Enclosing the natural occupation numbers of F₂SiO

F₂SiO is planar (yz), with Si–O in that order along the twofold axis z. It has Si–F = 1.59 Å, Si–O = 1.52 Å and ∠FSiO = 128°. Ĥ is the Coulomb Hamiltonian of 24 electrons (16 more are frozen) in 14 orbitals: 6a₁² 3b₂² 7a₁² 8a₁² 4b₂² 9a₁² 2b₁² 1a₂² 5b₂² 10a₁² 6b₂² 3b₁² of Hartree–Fock (RHF) in cc-pVDZ, and the lowest 2 of the 4 virtual combinations closest to the STO-3G space. Its rounded integrals define a finite-basis problem, not the continuum one. Energies are in mEh, with totals counted from E(RHF) = −562.768 Eh. The Fock levels are 6a₁ −1672 (87% on F), 3b₂ −1649 (92% on F), 7a₁ −1284 (80% on O), 8a₁ −834 (79% on F), 4b₂ −765 (87% on F), 9a₁ −744 (93% on F), 2b₁ −740 (89% on F), 1a₂ −710 (100% on F), 5b₂ −695 (99% on F), 10a₁ −569 (79% on O), 6b₂ −494 (89% on O), 3b₁ −490 (83% on O), 4b₁ 181 (76% on Si) and 11a₁ 211 (62% on Si). Percentages are uncertified weights of orbitals on sets of like atoms and, below, of vectors in excitations i → a of the RHF determinant (only the largest are listed).

ψ is the lowest of 861 ¹A₁ states (in C₂v), and n₁ ≥ … ≥ n₁₄ are the eigenvalues of its spin-summed one-electron density matrix. Given sharp floors L under its energy and β under the next level, bound them from the energies E and occupations of trial states φ: the normalized Møller–Plesset wavefunctions through a given order. Bounds are rounded outwards. Widths are taken from the printed bounds; other table entries, intermediate steps and diagnostics use unrounded values.

As an exception, sums of occupations come from their rounded bounds. The margin (±) from Weyl's inequality is rounded up.

The second ¹A₁ level (68% 3b₁ → 4b₁), rounded down, is β = 318. A verified Cholesky factorization of Ĥ − β plus a rank-one term proves that only ψ lies below it (this step needs the whole matrix, and is not timed below). A converged Temple bound gives L ≈ −35.111. By Eckart, the angle between φ and ψ has sin²θ ≤ (E − L)/(β − L). Half of any orbital's occupation is a probability, sin²α, and no measurement separates two states by more than their angle, so α moves by at most θ. By min–max this holds for each n_k.

Order 2 lies 0.94585 above L, so θ ≤ arcsin √(0.94585/353.111) ≈ 0.05178. Its n₁₃ = 0.0226 has α = 0.1064, so ψ's lies between 2 sin²(0.1064 − θ) and 2 sin²(0.1064 + θ), in [0.005, 0.050]. Its n₁₂ = 1.9816 has α = 1.4748, so ψ's lies between 2 sin²(1.4748 − θ) and 2 sin²(1.4748 + θ), in [1.956, 1.997]. Weyl's inequality with the trace distance gives only n₁₃ = 0.0226 ± 0.104, which does not even prove it positive. The last column divides by the uncertified true n₁₃ = 0.0318.
φ | dimension | ms to find φ | E − L | θ ≤ | true θ (uncertified) | n₁₂ of φ | of ψ | n₁₃ of φ | of ψ | width/n₁₃
RHF | 1 | <0.1 | 35.1 | 0.321 | 0.18 | 2 | [1.801, 2] | 0 | [0, 0.199] | 6.3
order 1 | 94 | 0.6 | 4.92 | 0.119 | 0.079 | 1.9862 | [1.919, 2] | 0.0178 | [0, 0.090] | 2.8
order 2 | 861 | 1 | 0.946 | 0.0518 | 0.033 | 1.9816 | [1.956, 1.997] | 0.0226 | [0.005, 0.050] | 1.4
order 3 | 861 | 1 | 0.214 | 0.0247 | 0.016 | 1.9765 | [1.964, 1.986] | 0.0285 | [0.018, 0.042] | 0.75
order 4 | 861 | 2 | 0.0524 | 0.0122 | 0.0071 | 1.9752 | [1.969, 1.981] | 0.0299 | [0.024, 0.037] | 0.41
order 6 | 861 | 2 | 0.00387 | 0.00331 | 0.0016 | 1.9738 | [1.9723, 1.9754] | 0.0315 | [0.0298, 0.0332] | 0.11
order 8 | 861 | 3 | 0.000372 | 0.00103 | 0.00041 | 1.9736 | [1.97311, 1.97406] | 0.0317 | [0.0312, 0.0323] | 0.035

With order 8's θ ≤ 0.00103, the largest occupations are:
occupation | φ's natural orbital | in φ | α | in ψ
n₁ | 75% 5b₂ | 2.0000 | 1.5671 | [1.999954, 1.999986]
n₂ | 87% 3b₂ | 2.0000 | 1.5667 | [1.999948, 1.999982]
n₃ | 44% 6a₁ | 2.0000 | 1.5665 | [1.999944, 1.999980]
n₄ | 54% 9a₁ | 1.9999 | 1.5655 | [1.999918, 1.999963]
n₅ | 84% 6b₂ | 1.9999 | 1.5630 | [1.999844, 1.999909]
n₆ | 90% 7a₁ | 1.9997 | 1.5591 | [1.999674, 1.999771]
n₇ | 100% 1a₂ | 1.9979 | 1.5384 | [1.99777, 1.99804]
n₈ | 99% 2b₁ | 1.9976 | 1.5360 | [1.99744, 1.99773]
n₉ | 83% 8a₁ | 1.9958 | 1.5250 | [1.99562, 1.99601]
n₁₀ | 65% 4b₂ | 1.9955 | 1.5232 | [1.99527, 1.99567]
n₁₁ | 90% 10a₁ | 1.9839 | 1.4811 | [1.98357, 1.98431]

The weak occupations, from n₁₃ on and including those not shown, add up to [0.0552, 0.0573], while 24 less the others gives [0.0545, 0.0580]. Between 0.02 and 1.98, a common rule for choosing active orbitals, lie n₁₂ to n₁₄, and provably no others. Lowering L by 0.1 would widen n₁₃ to [0.023, 0.041], by 1 to [0.010, 0.064] and by 10 to [0, 0.167].

Varying Si–O, with new orbitals, order 8 gives:
Si–O | E − L | β − L | θ ≤ | n₁₂ of φ | of ψ | n₁₃ of φ | of ψ
1.30 Å | 0.000118 | 454 | 0.000509 | 1.9823 (3b₁) | [1.98206, 1.98245] | 0.0224 (4b₁) | [0.02218, 0.02261]
1.52 Å | 0.000372 | 353 | 0.00103 | 1.9736 (3b₁) | [1.97311, 1.97406] | 0.0317 (4b₁) | [0.0312, 0.0323]
1.80 Å | 0.00461 | 244 | 0.00435 | 1.9547 (10a₁) | [1.9521, 1.9573] | 0.0510 (11a₁) | [0.0482, 0.0538]
2.10 Å | 0.155 | 169 | 0.0303 | 1.9265 (10a₁) | [1.902, 1.948] | 0.0778 (11a₁) | [0.056, 0.103]
2.40 Å | 0.756 | 114 | 0.0816 | 1.9519 (10a₁) | [1.889, 1.990] | 0.0643 (11a₁) | [0.019, 0.134]

So n₁₃ rises at each step up to 2.10 Å.